Closed-form bounds for a C₂₄H₁₈ hydrocarbon with four hexagons in the Hubbard model

The molecule is C₂₄H₁₈, with the SMILES C=Cc1cccc2cc3cccc(C=Cc4ccccc4)c3cc12. Its 24 carbons, numbered in that order, have one π orbital each, and the 27 bonds are 1–2–…–21, 22–23–24, 3–24, 7–24, 9–22, 13–22 and 16–21. The Hamiltonian is H = −t Σ hᵢⱼ + U Σ nᵢ↑nᵢ↓, where hᵢⱼ = Σσ (c†ᵢσ cⱼσ + h.c.) hops along a bond. Here t = 1 and U = 1, so energies are in units of t.

We bracket E₀, the lowest energy of this finite lattice model with 24 π electrons, from the bond graph and its spectrum. Working figures are rounded, while bounds come from interval arithmetic.

Bounds are rounded outwards (lower ones down, upper ones up), and working figures to the nearest. Gaps and percentages come from the printed bounds, and a percentage after “at least” is rounded down.

The graph is bipartite, with the 12 atoms 1, 3, 5, 7, 9, 11, 13, 15, 17, 19, 21 and 23 on one sublattice and 12 on the other, so by Lieb's theorem the ground state has spin 0. Its adjacency matrix A has no zero eigenvalues, and the eigenvalues are ±x, where y = x² solves y¹² − 27y¹¹ + 314y¹⁰ − … + 64 = 0. So x = 2.47395, 2.18923, 2.08650, 1.67267, 1.46901, 1.41421, 1.23789, 1 (twice), 0.90373, 0.57185 and 0.31845. Dropping the repulsion gives E₀ ≥ −2Σx ≥ −32.675.

Langer and Mattis's bound splits H − 6 by spin, into two copies of Tσ + 0.25Σsᵢ(nᵢσ − ½), where Tσ is one spin's hopping and sᵢ = 2nᵢ,−σ − 1 = ±1 is conserved. With s the diagonal matrix of those signs, each is at least −½tr√(A² + 0.0625 − 0.25(As + sA)). Changing sign on one sublattice reverses only the last term, so by concavity it can be dropped:
E₀ ≥ 6 − tr√(A² + 0.0625) ≈ 6 − 2(2.4865 + 2.2035 + 2.1014 + 1.6912 + 1.4901 + 1.4361 + 1.2629 + 2×1.0308 + 0.9377 + 0.6241 + 0.4049) = −27.4000, and the certified bound is E₀ ≥ −27.401.

Counting closed walks avoids the eigenvalues. From tr A² = 54, Jensen's inequality gives E₀ ≥ 6 − 24√(9/4 + 0.0625) ≥ −30.497. The graph has 27 bonds, 37 two-bond paths, 51 three-bond paths, seven three-armed stars and four 6-cycles, so tr A⁴ = 2×27 + 4×37 = 202 and tr A⁶ = 2×27 + 12×37 + 6×51 + 12×7 + 12×4 = 936. The Gauss rule with these moments of y = x² has nodes at the roots of 483y² − 2889y + 2435, 1.01514 and 4.96623, with weights 16.49911 and 7.50089. It can only overestimate √(y + 0.0625), whose fourth derivative is negative, so E₀ ≥ −27.949, which recovers 82% of the 3.096 that Jensen lost.

From above, the free determinant has double occupancy 1/4 on each atom, so E₀ ≤ 6 − 2Σx ≤ −26.674.

The free determinant Φ can also be mixed with Σ(nᵢ↑ − ½)(nᵢ↓ − ½)Φ. Φ's bond orders pᵢⱼ = (sign A)ᵢⱼ run from 0.428 on 2–3 to 0.897 on 1–2. Before rounding, they have Σp⁴ = 4.4926 over all pairs and Σp³ = 6.5804 over bonds. By Wick's theorem the new state has norm² v = (24 + 2×4.4926)/16 = 2.0616, and lies (32.6750 + 2×6.5804)/(4v) = 5.5583 above Φ. This two-state mixture has about −26.6750 + 2.77915 − √(2.77915² + v), and gives E₀ ≤ −27.023.

With the two-state mixture, −27.401 ≤ E₀ ≤ −27.023, a gap of 1.4% of that state's binding energy from separate atoms. A matrix-product state of bond dimension 200 reaches −27.082, so at least 15% of that gap is on the upper side. Redoing the closed-form constructions at other U gives:

U | E₀ ≥ | ≤ free determinant | ≤ two-state mixture | gap to the best of these
0.25 | −31.223 | −31.174 | −31.198 | 0.080%
0.5 | −29.863 | −29.674 | −29.766 | 0.33%
2 | −23.339 | −20.674 | −21.892 | 6.6%
3 | −20.159 | −14.674 | −17.022 | 18%
4 | −17.632 | −8.674 | −12.276 | 44%